Raising a lower bound a few pairs of Majorana operators at a time: one C–H σ bond and one lone pair of dioxirane with its C–H5 bond stretched to 1.90 Å

Dioxirane (CH₂O₂, SMILES C1OO1, with its heavy atoms numbered from the left), with its C–H5 bond stretched from 1.09 to 1.90 Å. We keep 4 electrons in 3 atom-centred combinations of RHF/6-31G* orbitals, and freeze the other 20. They are 1 = sp(C→H5), 2 = s(H5), 3 = p(O3).

Let a_p and b_p remove an up and a down electron from orbital p, and E_pq = a_p†a_q + b_p†b_q. Then H = Σ h_pq E_pq + ½ Σ (pq|rs) (E_pq E_rs − δ_qr E_ps) is defined by these rounded integrals, with h_pq = h_qp and (pq|rs) = (qp|rs) = (rs|pq). Any others are set to zero. That can drop small repulsion integrals, apart from their mean field, which we add to h. With that and the rounding, this H is only a model of the active space. Energies are in millihartree.
h11 = −1505, h22 = −1205, h33 = −1870, h12 = −117, h13 = 81, h23 = 3
(11|11) = 682, (11|22) = 332, (11|33) = 325, (22|22) = 653, (22|33) = 193, (33|33) = 808
(12|12) = 8, (13|13) = 3
(11|12) = −11, (11|13) = 6, (22|12) = −4, (22|13) = 4, (22|23) = −7, (33|12) = −10, (33|13) = −2, (33|23) = −2

Number the spin orbitals so that c_p = a_p and c_(p+3) = b_p. Take the Majorana operators x_j = c_j† + c_j and w_j = c_j† − c_j, the second without its usual factor of i, to keep everything real. They all anticommute, and x_j† = x_j, w_j† = −w_j, x_j² = 1 and w_j² = −1. The occupation of spin orbital j is (1 − x_j w_j)/2. Then H is the average of this sum and its image under the exchange of up and down, j ↔ j + 3:
−3199.75 + 512.5 x1w1 + 134.5 x1w2 − 87 x1w3 − 134.5 w1x2 + 87 w1x3 + 357.5 x2w2 + 1.5 x2w3 − 1.5 w2x3 + 949.5 x3w3 + 162 x1w1x2w2 + 161 x1w1x3w3 + 170.5 x1w1x4w4 − 5.5 x1w2x4w4 + 3 x1w3x4w4 + 5.5 w1x2x4w4 − 3 w1x3x4w4 + 166 x1w1x5w5 + 162.5 x1w1x6w6 + 2 x1x2w2w3 − 5 x1w2x3w3 + 2 x1w2x4w5 − 4 x1w2w4x5 − 2 x1w2x5w5 − 5 x1w2x6w6 + 0.75 x1w3x4w6 − 1.5 x1w3w4x6 + 2 x1w3x5w5 − x1w3x6w6 − 2 w1x2w2x3 + 5 w1x2x3w3 + 2 w1x2w4x5 + 2 w1x2x5w5 + 5 w1x2x6w6 + 0.75 w1x3w4x6 − 2 w1x3x5w5 + w1x3x6w6 + 96.5 x2w2x3w3 + 163.25 x2w2x5w5 − 3.5 x2w3x5w5 + 3.5 w2x3x5w5 + 96.5 x2w2x6w6 − x2w3x6w6 + w2x3x6w6 + 202 x3w3x6w6

E₀ is the lowest energy of this finite-basis H for N↑ = 2 up and N↓ = 2 down electrons. ⟨H⟩ is linear in the moments, the expectation values of products of Majorana operators. As H is real, we can take the state to be real. Then products that are minus their own adjoint have moment zero, and so do those that change N↑ by an odd number. We also average the state over the exchange, so that images have the same moment. Minimizing ⟨H⟩ over all values of the moments that meet a chosen set of necessary conditions is a semidefinite program, and gives a lower bound (the moment or sum-of-squares hierarchy, or bootstrap).

The conditions that we impose are:
- Box bounds: every moment is within ±1.
- The square O†O has ⟨O†O⟩ ≥ 0 for every real combination O of the operators in a chosen basis, so that their moment matrix ⟨A†B⟩ is positive semidefinite. The basis can hold 1 and any product of two Majorana operators. The matrix has two blocks: mixed, for those that change N↑ by one, and same-spin, for the others. A moment enters the program when it first appears in H or in a condition, so a larger basis can bring new unknowns. So we test a candidate on the known part of its matrix, leaving out the operators whose products with it are new moments.
- Sum rules: ⟨(2N↑ − 4)P⟩ = ⟨(2N↓ − 4)P⟩ = 0 for every operator P that the basis can hold, where 2N↑ = 3 − x1w1 − x2w2 − x3w3 and 2N↓ = 3 − x4w4 − x5w5 − x6w6.

This H is small enough to diagonalize, so we do that first. To make a trial state, we take the main kets of the exact lowest state, and optimize and round their amplitudes. This trial state, which we don't normalize, gives an upper bound. Its kets give the occupations of the spin orbitals, whose creators stand in that order.
ψ = 50|011101⟩ + 50|101011⟩ + 30|101101⟩ + 28|011011⟩ + 10|101110⟩ + 10|110101⟩ + 6|011110⟩ + 6|110011⟩
Its energy is U ≈ −4453.464. By the gap we mean U minus the lower bound, and by a gain or loss a rise or fall of the lower bound. We also use E₀ to judge our progress and decide when to stop.

We start with these operators in the basis:
Block same-spin: all but x4x5, x4w5, x4x6, x4w6, w4x5, w4w5, w4x6, w4w6, x5x6, x5w6, w5x6 and w5w6
The bound is then −4476.65.

At each step we look for single operators or small groups that would rule out the current minimizer, and shortlist them, mainly by cheap estimates that use ψ. We try each candidate by solving again, and keep the one that raises the bound most per operator. Those that we show or work through are picked afterwards: the winner, and a sample that favours large gains and violations. Choices are made before rounding, and ties or very near ties are broken arbitrarily. Gains, losses and computed bounds follow from the rounded gaps, so a very small gain or loss shows as zero. Moments, matrix entries, weights and other diagnostics are each rounded from unrounded values, so they can disagree in the last digits, or show as zero when small. Numbers are computed in floating point unless they are called proved. Proved bounds are rounded outwards, and the windows between them come from the printed numbers. By the minimizer we mean the optimal moments, taken near their analytic centre if they aren't unique.

The dual solution is a certificate: it writes ⟨H⟩ as the bound plus nonnegative terms, such as weighted squares. A term's slack is its value in ψ, so the slacks add up to the gap and show where the bound, or ψ, falls short. In a tight certificate, an operator's square can therefore have a large weight only if the operator nearly annihilates ψ. A certificate's split into squares isn't unique, so squares that we quote in different places can come from different splits.

Step 1. The gap is 23.19. We try 22 candidates, and show 7.
Terms with most slack, taking at most one from each block: 4.0(1 − ⟨x1w2w4x5⟩) has 8; the square of x1w1 + 0.89 x2w2 + 0.49 x4w4 + 0.44 x5w5 + … with weight 210 has 4.4.
(a) The minimizer has ⟨x1w2x4w5⟩ = −1 (0.96 in ψ; coefficient 2 in ⟨H⟩, counting every term with this moment) and ⟨x1w2⟩ = −0.84. For O = x1w2 + x4w5 + 0.9,
⟨O†O⟩ = 2.81 + 2⟨x1w2x4w5⟩ + 3.6⟨x1w2⟩ = 2.81 − 2.00 − 3.02 = −2.21, against 1.7 in ψ.
Adding x4w5 would bring in 4 new moments, and constrain ⟨x1w2w4x5⟩ and ⟨x1w2x4w5⟩, whose box-bound terms have slack 7.8 + 3.9 = 11.7. It gains 8.48.
(b) The minimizer has ⟨x1w3x4w6⟩ = −1 (0.01 in ψ; coefficient 0.75 in ⟨H⟩), ⟨x1w3w4x6⟩ = 1 (−0.01 in ψ; coefficient −1.5 in ⟨H⟩) and ⟨x1w1x3w3⟩ = −0.01. For O = x4w6 + 0.7 x1w3 − 0.7 w1x3,
⟨O†O⟩ = 1.98 + 1.4⟨x1w3x4w6⟩ − 1.4⟨x1w3w4x6⟩ − 0.98⟨x1w1x3w3⟩ = 1.98 − 1.40 − 1.40 + 0.01 = −0.81, against 2.0 in ψ.
Adding x4w6 would bring in 4 new moments, and constrain ⟨x1w3w4x6⟩ and ⟨x1w3x4w6⟩, whose box-bound terms have slack 1.5 + 0.8 = 2.3. It gains 3.34.
Gains from other candidates: w4x5 → 8.48; x1w4, x1x5 and w2w4 → 5.52; x1w4, w2w4 and w2x5 → 5.52; x1x5, w2w4 and w2x5 → 5.52; w1w5, x2x4 and x2w5 → 5.52.
We keep x4w5. To see why x4w5 and the constant go together, note that x4w5|101101⟩ = −|101011⟩. These kets have amplitudes 30 and 50 in ψ, so they cancel in x4w5 + 0.6. Its square averages to 0.34 in ψ, against 1.0 for x4w5 alone. The new certificate has x4w5 in the square of x4w5 − 0.72 w1x2 − 0.47 x1x2 + 1.7 + …, with weight 2.8, and its cross terms with x4w5 supply all of the coefficient −4 of ⟨x1w2w4x5⟩ in ⟨H⟩.

Step 2. The gap is 14.71. We try 22 candidates, and show 9.
Terms with most slack: the square of x1w1 + 0.88 x2w2 + 0.49 x4w4 + 0.44 x5w5 + … with weight 202 has 4.6; 2.0(1 + ⟨w1x2w4x5⟩) has 3.9.
(a) The minimizer has ⟨w1x2w4x5⟩ = −1 (0.96 in ψ; coefficient 2 in ⟨H⟩) and ⟨w1x2⟩ = 0.82. For O = w1x5 + x2w4 + 0.9 x2x5,
⟨O†O⟩ = 2.81 + 2⟨w1x2w4x5⟩ − 3.6⟨w1x2⟩ = 2.81 − 2.00 − 2.95 = −2.14, against 1.7 in ψ.
Adding w1x5, x2w4 and x2x5 would constrain ⟨w1x2w4x5⟩, whose box-bound term has slack 3.9. They gain 2.67.
(b) The minimizer has ⟨x1w3x4w6⟩ = −1 (0.01 in ψ; coefficient 0.75 in ⟨H⟩), ⟨x1w3w4x6⟩ = 1 (−0.01 in ψ; coefficient −1.5 in ⟨H⟩) and ⟨x1w1x3w3⟩ = −0.01. For O = x4w6 + 0.7 x1w3 − 0.7 w1x3,
⟨O†O⟩ = 1.98 + 1.4⟨x1w3x4w6⟩ − 1.4⟨x1w3w4x6⟩ − 0.98⟨x1w1x3w3⟩ = 1.98 − 1.40 − 1.40 + 0.01 = −0.81, against 2.0 in ψ.
Adding x4w6 would bring in the new moments ⟨x1w3w4x5⟩, ⟨x1w3x5w6⟩ and ⟨x1w3w5x6⟩, and constrain ⟨x1w3w4x6⟩ and ⟨x1w3x4w6⟩, whose box-bound terms have slack 1.5 + 0.8 = 2.3. It gains 3.41.
Gains from other candidates: x4w6 and w4x6 → 5.65; w4x5 → 2.87; w4x6 → 3.37; w1w4, w1x5 and x2x5 → 2.67; w1w4, x2w4 and x2x5 → 2.67; w1x6, w1w6 and x3x4 → 0.94; w1w6, x3x4 and w3x4 → 0.94.
We keep x4w6.

Step 3. The gap is 11.30. We try 22 candidates, and show 8.
(a) The minimizer has ⟨w1x2w4x5⟩ = −1 (0.96 in ψ; coefficient 2 in ⟨H⟩) and ⟨w1x2⟩ = 0.82. For O = w1x2 + w4x5 − 0.9,
⟨O†O⟩ = 2.81 + 2⟨w1x2w4x5⟩ − 3.6⟨w1x2⟩ = 2.81 − 2.00 − 2.95 = −2.14, against 1.7 in ψ.
Adding w4x5 would bring in the new moments ⟨w1x3w4x5⟩, ⟨w1x2x5w6⟩ and ⟨w1x2w5x6⟩, and constrain ⟨w1x2w4x5⟩, whose box-bound term has slack 3.9. It gains 3.32.
(b) For O = w1w4 + x2x5 + 0.9 x2w4,
⟨O†O⟩ = 2.81 + 2⟨w1x2w4x5⟩ − 3.6⟨w1x2⟩ = 2.81 − 2.00 − 2.95 = −2.14, against 1.7 in ψ.
Adding w1w4, x2w4 and x2x5 would constrain ⟨w1x2w4x5⟩, whose box-bound term has slack 3.9. They gain 2.68.
Gains from other candidates: w4x6 → 2.24; w5w6 → 0.12; w1w4, w1x5 and x2w4 → 2.68; w1w4, w1x5 and x2x5 → 2.68; w1x5, x2w4 and x2x5 → 2.68; w1x6, x3w4 and x3x5 → 0.32.
We keep w4x5.

If a square averages to −v at the minimizer, forcing it up to zero should raise the bound by about kv²/2, where k is its stiffness. A new operator often gains more than that, since it allows other squares too. One extra solve gives the stiffness of every square: 1/k = gᵀ(∇²Φ)⁻¹g, where g is the gradient of that average with respect to the independent moments, and Φ = −μ Σ log det is the interior-point solver's barrier, summed over the blocks and scalar inequalities, at the central path's point with μ = gap/200. These estimates can be a poor guide, so we leave them out at steps where box bounds account for much of the gap, and out of a step's table, or its set of worked examples, if that has an estimate far above the gap.

Step 4. The gap is 7.98. We try 22 candidates, and show 9.
Terms with most slack: the square of x1w1 + 0.79 w1x2 − 0.69 x4w5 − 1.5 + … with weight 4.0 has 3.8.
(a) The minimizer has ⟨w1x3w4x6⟩ = −1 (0.01 in ψ; coefficient 0.75 in ⟨H⟩) and ⟨x3w3⟩ = −0.93. For O = w1x3 + 0.7 w1w3 + 0.7 w4x6,
⟨O†O⟩ = 1.98 + 1.4⟨x3w3⟩ + 1.4⟨w1x3w4x6⟩ = 1.98 − 1.30 − 1.40 = −0.72, against 0.65 in ψ.
Adding w4x6 would bring in the new moments ⟨w1x3x5w6⟩ and ⟨w1x3w5x6⟩, and give the enlarged matrix the lowest eigenvalue −0.51, whose eigenvector's square has stiffness 26, which suggests a gain of 3.4. It gains 1.75.
(b) For O = x3w4 + 0.7 w1x6 + 0.7 w3w4,
⟨O†O⟩ = 1.98 + 1.4⟨w1x3w4x6⟩ + 1.4⟨x3w3⟩ = 1.98 − 1.40 − 1.30 = −0.72, against 0.65 in ψ.
Adding w1x6, x3w4 and w3w4 would give eigenvalue −0.37 and stiffness 28, so we expect 1.9. They gain 0.47.
Gains from other candidates: x4x6 → 0.26; w5x6 → 0.46; w1w4, w1x6 and x3x6 → 0.06; w1w4, x3w4 and x3x6 → 0.06; w1w4, x3x6 and w3x6 → 0.47; w1x6, x3w4 and x3x5 → 0.31; w1x6, x3w4 and x3x6 → 0.06.
We keep w4x6. The new certificate has w4x6 in the square of x1w1 + 0.88 x2w2 + 0.86 x4w4 − 0.16 w4x6 + …, with weight 80.

Step 5. The gap is 6.23. We try 10 candidates, and show 7.
The off-diagonal moments that lower the minimizer's energy most, relative to ψ, are ⟨x1w2w4x5⟩ = −0.38 (−0.96 in ψ; coefficient −4 in ⟨H⟩), ⟨x1w3⟩ = 0.210 (0.192 in ψ; coefficient −87 in ⟨H⟩), ⟨w1x3⟩ = −0.210 (−0.192 in ψ; coefficient 87 in ⟨H⟩) and ⟨x1w2x4w5⟩ = 0.38 (0.96 in ψ; coefficient 2 in ⟨H⟩).
add | lowest eigenvector of the enlarged matrix | eigenvalue −v | eigenvector's square in ψ | k | kv²/2 | gain
x4x5 | 0.5 w4x5 + 0.4 x4x5 + 0.3 x6w6 + 0.3 x3w3 + … | −0.0038 | 0.27 | 1600 | 0.01 | 0.01
x4x6 | 0.6 x4x6 + 0.6 x4w6 + 0.2 x1w3 − 0.2 w1x3 + … | −0.028 | 0.073 | 22 | 0.01 | 0.00
w4w5 | 0.5 x4w5 + 0.4 w4w5 − 0.3 x6w6 − 0.3 x3w3 + … | −0.0038 | 0.27 | 1600 | 0.01 | 0.01
x5x6 | 0.5 w4x5 + 0.4 x6w6 + 0.4 x3w3 + 0.2 x5x6 + … | −0.0058 | 0.45 | 430 | 0.01 | 0.01
x5w6 | 0.4 x1w3 − 0.4 w1x3 + 0.4 x1x3 + 0.3 x5w6 + … | −0.034 | 0.091 | 310 | 0.18 | 0.37
w5x6 | 0.4 x1w3 − 0.4 w1x3 + 0.4 x1x3 − 0.3 w5x6 + … | −0.034 | 0.091 | 310 | 0.18 | 0.37
w5w6 | 0.5 x4w5 − 0.4 x6w6 − 0.4 x3w3 + 0.2 w5w6 + … | −0.0058 | 0.45 | 430 | 0.01 | 0.01
We keep x5w6.

Step 6. The gap is 5.86. We try 9 candidates, and show 6.
Terms with most slack: the square of x1w2 − 0.93 w4x5 − 0.63 w1x2 + 2.59 + … with weight 1.6 has 3.8.
Gains from some candidates: x4x6 → 0.04; x4x6, w4w6 and w5w6 → 0.05; x4x6 and w5w6 → 0.05; w4w6 → 0.04; x5x6 → 0.03; w5x6 → 0.05.
A larger group can help where its members can't. So when progress is slow, we may also add many of a block's operators at once, and repeatedly drop those that the certificate needs least. Of the groups along the way that are small enough for one step (never over 14) and keep over 15% of the gain that the pruning starts with, we take the one that gains most per operator. Blocks that lack fewer than four operators are left out. A dash means that the operators added gain too little to be worth pruning, or that pruning left no such group.
block | missing operators | gain from all | group left by pruning | its gain | per operator
same-spin | 7 | 0.05 | – | – | –
mixed | 36 | 5.72 | x1x4, x2x4, x2w4, x2x5, x2w5, w2x4, w2w4, w2x5, w2w5, x3x4, x3x6, x3w6, w3x6, w3w6 | 5.70 | 0.41
We keep x1x4, x2x4, x2w4, x2x5, x2w5, w2x4, w2w4, w2x5, w2w5, x3x4, x3x6, x3w6, w3x6 and w3w6.

With 19 operators added, the bound is −4453.625 and the gap is 0.161. We stop here, because little is left to gain in this way.

Gains from completing one block: same-spin → 0.021; mixed → 0.026.
Putting every allowed operator into the basis would leave a gap of 0.135.

To see which of the first 5 choices still matter, we take each out of the final basis in turn:
operators | gain when added | loss if removed now
x4w5 | 8.48 | 2.89
x4w6 | 3.41 | 0.038
w4x5 | 3.32 | 3.93
w4x6 | 1.75 | 0.825
x5w6 | 0.37 | 0.017

The sum-of-squares certificate for the conditions that we chose, rounded to rational numbers and verified in exact arithmetic, proves E₀ ≥ −4453.625. These are some of its main squares:
weight | operator | slack
126 | w2x3 + w2w3 − 0.26 x1w3 − 0.25 x1x3 + … | 0.051
63 | x3x6 + w3x6 + 0.99 x3w6 + 0.99 w3w6 + … | 0.060
42 | x2w4 + 0.98 x2x4 + 0.9 x2w5 + 0.87 x2x5 + … | 0.013
40 | x1x3 + 0.87 x1w3 − 0.85 x1w1 + 0.6 x5w5 + … | 0.013
33 | x4w4 − 0.93 x2w2 − 0.66 w1w2 + 0.65 x5w5 + … | 0.010
28 | w2x4 + 0.95 w2x5 + 0.93 w2w5 + 0.86 w2w4 + … | 0.011
Note that w2x3|011101⟩ = −w2w3|011101⟩. So this ket of ψ is annihilated by w2x3 + w2w3. Its square averages to 0.078 in ψ, against 1.0 for w2x3 alone.
Note that x3x6|011101⟩ = −w3x6|011101⟩. So this ket of ψ is annihilated by x3x6 + w3x6. Its square averages to 0.078 in ψ, against 1.0 for x3x6 alone.
Note that x2w4|101101⟩ = −x2x5|101011⟩. These kets have amplitudes 30 and 50 in ψ, so they cancel in x2w4 + 0.6 x2x5. Its square averages to 0.34 in ψ, against 1.0 for x2w4 alone.

With the trial state, we have proved −4453.625 ≤ E₀ ≤ −4453.464, a window of 0.161. Our earlier diagonalization gave E₀ ≈ −4453.599, so the lower bound is off by 0.026 and the upper by 0.135.